Intermediate Hamiltonians for a potential that changes its power in two dimensions

In the continuum in two dimensions, H = −∇² + V(r) (ħ = 1, mass ½), with V(r) = 0.5r³/(1 + r). Bound the lowest level E with |m| = 1 and with |m| = 2, by splitting off a solvable harmonic Hamiltonian H₀ and projecting the rest on N functions. Errors, in brackets, are relative to the kinetic energy.

Bounds are rounded outwards (lower ones down, upper ones up). Errors come from the printed numbers; those marked "under" are worst cases, rounded up.

Write H = H₀ + W with W > 0. By Cauchy–Schwarz, W ≥ Σ|i⟩(B⁻¹)ᵢⱼ⟨j| for any N functions, where Bᵢⱼ = ⟨i|1/W|j⟩. Bazley takes H₀'s lowest eigenstates, so the levels are bounded below by those of an N×N matrix, but capped at the first level of H₀ that is left out. Ritz's upper bound uses ⟨i|W|j⟩ in place of B⁻¹. Integrals and eigenvalues are enclosed in interval arithmetic, and errors are measured from the middle of a validated node count's interval. The tables give that matrix's lowest eigenvalue, the cap, and the resulting bounds.

For |m| = 1, 2.31216007 < E < 2.31216008, with a kinetic energy near 1.24, and the next level is between 4.870752 and 4.870753, with a kinetic energy near 2.58. The base potential 0.49r² − 6.17 leaves W = 6.17 − 0.49r² + 0.5r³/(1 + r). H₀'s levels begin −3.37, −0.57 and 2.23, and its first two reduced radial functions are r^(3/2) e^(−7r²/20) and (1 − 7r²/20)r^(3/2) e^(−7r²/20). In the first, ⟨1/W⟩ ≈ 0.1756874, whose inverse 5.69193 replaces ⟨W⟩ ≈ 5.70093. For N = 2, with normalized functions, B ≈ [[0.175687415, −0.00701587392], [−0.00701587392, 0.184101675]] and B⁻¹ ≈ [[5.70060266, 0.217242508], [0.217242508, 5.44005993]].
N | matrix's lowest | cap | lower | Ritz | lower, next level
1 | 2.32193 | −0.57 | −0.57 (232%) | 2.331 (1.5%) | −0.57 (211%)
2 | 2.31215230 | 2.23 | 2.230 (6.6%) | 2.312206 (0.0037%) | 2.23 (102%)
3 | 2.31215183 | 5.03 | 2.3121518 (0.00067%) | 2.312173 (0.0010%) | 4.870733 (0.00076%)
4 | 2.31215635 | 7.83 | 2.3121563 (0.00030%) | 2.3121631 (0.00024%) | 4.870734 (0.00072%)
6 | 2.312159166 | 13.43 | 2.31215916 (0.000074%) | 2.31216045 (0.000030%) | 4.8707484 (0.00016%)
The cap sets the lower bound on E at N = 1 and 2.

Lowering the base to 0.49r² − 10 makes W more nearly constant, but lowers the caps. In its lowest state, ⟨1/W⟩ ≈ 0.10498023, whose inverse 9.52560 replaces ⟨W⟩ ≈ 9.53093. For N = 2, with normalized functions, B ≈ [[0.10498023, −0.0024692634], [−0.0024692634, 0.10784534]] and B⁻¹ ≈ [[9.530736, 0.2182190], [0.2182190, 9.277534]].
N | matrix's lowest | cap | lower | Ritz | lower, next level
1 | 2.3256 | −4.4 | −4.40 (541%) | 2.331 (1.5%) | −4.40 (359%)
2 | 2.3121735 | −1.6 | −1.60 (315%) | 2.312206 (0.0037%) | −1.60 (251%)
3 | 2.3121601527 | 1.2 | 1.20 (90%) | 2.312173 (0.0010%) | 1.20 (142%)
4 | 2.31215906 | 4 | 2.3121590 (0.000087%) | 2.3121631 (0.00024%) | 4.00 (34%)
The cap sets the lower bound on E at N = 1, 2 and 3.
The lowered base gives the better lower bound on E at N = 4.

For |m| = 2, 3.55541379 < E < 3.55541380, with a kinetic energy near 1.90, and the next level is between 6.153492 and 6.153493, with a kinetic energy near 3.25. With the base 0.49r² − 6.17, H₀'s levels begin −1.97, 0.83 and 3.63, and its first two reduced radial functions are r^(5/2) e^(−7r²/20) and (1 − 7r²/30)r^(5/2) e^(−7r²/20). In the first, ⟨1/W⟩ ≈ 0.1806484, whose inverse 5.53562 replaces ⟨W⟩ ≈ 5.54564. For N = 2, with normalized functions, B ≈ [[0.1806483873, −0.007722193631], [−0.007722193631, 0.1882270937]] and B⁻¹ ≈ [[5.54534051, 0.227502812], [0.227502812, 5.32206496]].
N | matrix's lowest | cap | lower | Ritz | lower, next level
1 | 3.5656 | 0.83 | 0.83 (143%) | 3.576 (1.1%) | 0.83 (164%)
2 | 3.55540814 | 3.63 | 3.5554081 (0.00030%) | 3.555441 (0.0014%) | 3.63 (78%)
3 | 3.55540838 | 6.43 | 3.5554083 (0.00029%) | 3.5554218 (0.00042%) | 6.153477 (0.00048%)
4 | 3.55541168 | 9.23 | 3.5554116 (0.00012%) | 3.5554155 (0.000090%) | 6.153478 (0.00045%)
6 | 3.555413385 | 14.83 | 3.55541338 (0.000022%) | 3.55541397 (9.2×10⁻⁶%) | 6.1534898 (under 0.0001%)
The cap sets the lower bound on E at N = 1.

Lowering the base to 0.49r² − 10 makes W more nearly constant, but lowers the caps. In its lowest state, ⟨1/W⟩ ≈ 0.10672626, whose inverse 9.36977 replaces ⟨W⟩ ≈ 9.37564. For N = 2, with normalized functions, B ≈ [[0.1067262607, −0.002662247026], [−0.002662247026, 0.1092326275]] and B⁻¹ ≈ [[9.37546505, 0.228501360], [0.228501360, 9.16034293]].
N | matrix's lowest | cap | lower | Ritz | lower, next level
1 | 3.5698 | −3 | −3.00 (345%) | 3.576 (1.1%) | −3.00 (282%)
2 | 3.55542112 | −0.2 | −0.20 (198%) | 3.555441 (0.0014%) | −0.20 (195%)
3 | 3.5554138774 | 2.6 | 2.60 (50%) | 3.5554218 (0.00042%) | 2.60 (109%)
4 | 3.555413233 | 5.4 | 3.55541323 (0.000030%) | 3.5554155 (0.000090%) | 5.40 (23%)
The cap sets the lower bound on E at N = 1, 2 and 3.
The lowered base gives the better lower bound on E at N = 4.